Five protons in the 0h11/2 shell with a delta force: bounds on the lowest I = 17/2 level

Five protons occupy one j = 11/2 orbit, a finite basis of 12 states, as in the simplest model of ¹⁵¹Tm on a ¹⁴⁶Gd core. In MeV,
H = −2 n₀ − 0.49 n₂ − 0.26 n₄ − 0.16 n₆ − 0.11 n₈ − 0.06 n₁₀,
where n_J counts the pairs of angular momentum J = 0, 2, …, 10. The pair energies are those of an attractive contact force, scaled and rounded. Bound E, the lowest of the four levels with total spin I = 17/2.

Bounds are rounded outwards (lower ones down, upper ones up), and the certificate's collected terms down. Gaps and percentages come from the printed numbers.

⟨H⟩ depends only on the mean n_J ≥ 0, so minimizing it under any conditions that every state obeys bounds E from below. There are 5·4/2 = 10 pairs, so E ≥ 10·(−2) = −20. Written as a sum over pairs, I² fixes X = 6 n₂ + 20 n₄ + 42 n₆ + 72 n₈ + 110 n₁₀ at I(I + 1) + 5·3·j(j + 1) = 323/4 + 2145/4 = 617. These sum rules give −9.12, at n₀ ≈ 4.39 and n₁₀ ≈ 5.61.

The square of the rank-k multipole operator (k = 2, …, 11) can't be negative. Recoupled into pairs, it is G_k = 5 + 2 Σ R_k(J) n_J ≥ 0, with R_k(J) = −12{11/2 11/2 J; 11/2 11/2 k} (a 6j symbol). With v particles unpaired (the seniority), the quasi-spin Casimir gives n₀ = (5 − v)(9 − v)/24. The levels divide into 1 with v = 3 and 3 with v = 5, so n₀ ≤ 1/2.

Of these 11 inequalities the minimum violates six. Each step imposes the violated one that raises the bound most. Only the closest runners-up are named, and bounds come from the unrounded minima.
1. Imposing n₀ ≤ 1/2 gives E ≥ −3.34, at n₀ = 1/2, n₂ = 107/26 and n₁₀ = 70/13. In its place, G₃ (which was −8.6) would give −5.30, G₁₁ (which was −3.8) would give −5.72 and G₅ (which was −7.5) would give −5.94.
2. G₃ = 5 − (6006 n₀ + 3198 n₂ − 1058 n₄ − 2730 n₆ + 294 n₈ + 2574 n₁₀)/3003 is −5.00 there. Imposing G₃ ≥ 0 gives E ≥ −2.87, at n₀ = 1/2, n₂ ≈ 2.40, n₆ ≈ 2.63 and n₁₀ ≈ 4.48. In its place, G₁₁ (which was −0.97) would give −3.11.
3. G₅ = 5 − (14586 n₀ − 102 n₂ − 5695 n₄ + 4953 n₆ − 2445 n₈ + 4851 n₁₀)/7293 is −0.73 there. Imposing G₅ ≥ 0 gives E ≥ −2.85, at n₀ = 1/2, n₂ ≈ 2.338, n₆ ≈ 2.293, n₈ ≈ 0.7632 and n₁₀ ≈ 4.107.
Now all 11 hold. For a certificate, subtract the conditions with rounded multipliers, collect terms, and give all 10 pairs the lowest coefficient:
H ≥ H − 1.331 (1/2 − n₀) − 0.1022 G₃ − 0.02892 G₅ − 0.004119 (X − 617)
≥ 1.2203 − 0.4068 n₀ − 0.4063 n₂ − 0.4010 n₄ − 0.4063 n₆ − 0.4063 n₈ − 0.4063 n₁₀
≥ 1.2203 − 10·0.4068 ≥ −2.85.
Leaving out one group at a time, the linear program falls to −4.36 without seniority and to −3.34 without the odd-rank G_k, and can spare the even-rank G_k.

Trial states in this sector bound E from above. One of greatest G₂, with n_J ≈ 0.09, 1.24, 1.95, 1.48, 1.80, 3.44, gives E ≤ −1.93. The best I = 17/2 vector in 21 determinants (4 ms), with n_J ≈ 0.50, 0.64, 1.06, 2.39, 2.72, 2.69, gives E ≤ −2.43. (The state of seniority 3 does as well, to two decimals.) The best vector's excess of 0.42 MeV over −2.85 comes from the certificate's terms (multiplier times value in the unrounded state), led by 0.1022·3.30 for G₃ (80%) and 0.02892·2.34 for G₅ (16%). The other 4% is rounding and smaller terms.

For O of the form a†a†a† (T1) or a†a†a (T2), the three-body terms of O†O + OO† ≥ 0 cancel, which leaves 28 matrix conditions on the n_J, of size ≤ 6. Step 3 violates 13, above all T2 at rank 5/2. That one implies −105 n₀ − 47 n₂ + 207 n₄ + 9 n₆ + 72 n₈ − 51 n₁₀ ≥ 0, where step 3 has −296, and this cut alone gives −2.80. With all 28, a minimum (uncertified) has n_J ≈ 0.50, 1.61, 1.09, 1.34, 1.87, 3.59.
conditions | E ≥ | gap | time
sum rules | −9.12 | 345% | <1 ms
linear program | −2.85 | 22% | <1 ms
+ T1 | −2.81 | 20% | 20 ms
+ T2 | −2.71 | 14% | 30 ms
Gaps to the upper bound are shares of the 1.94 MeV spread of the pair energies. So −2.71 ≤ E ≤ −2.43 MeV, with the lower bound from the T2 row, whose own certificate isn't printed.

Nearby spins have these numbers of levels, two lower bounds and upper bound.
I | levels | linear program | + T1, T2 | E ≤
9/2 | 4 | −3.08 | −2.93 | −2.89
11/2 | 5 | −4.14 | −4.09 | −4.00
13/2 | 4 | −2.98 | −2.84 | −2.66
15/2 | 5 | −2.92 | −2.78 | −2.67
17/2 | 4 | −2.85 | −2.71 | −2.43
19/2 | 4 | −2.77 | −2.64 | −2.42
21/2 | 3 | −2.68 | −2.55 | −2.31
23/2 | 3 | −2.59 | −2.46 | −2.29
The ground state lies at or below −4.00. Run on all 17 possible spins, listed or not, the linear program proves that it has I = 11/2, the least bound among the rest being −3.16 at I = 3/2.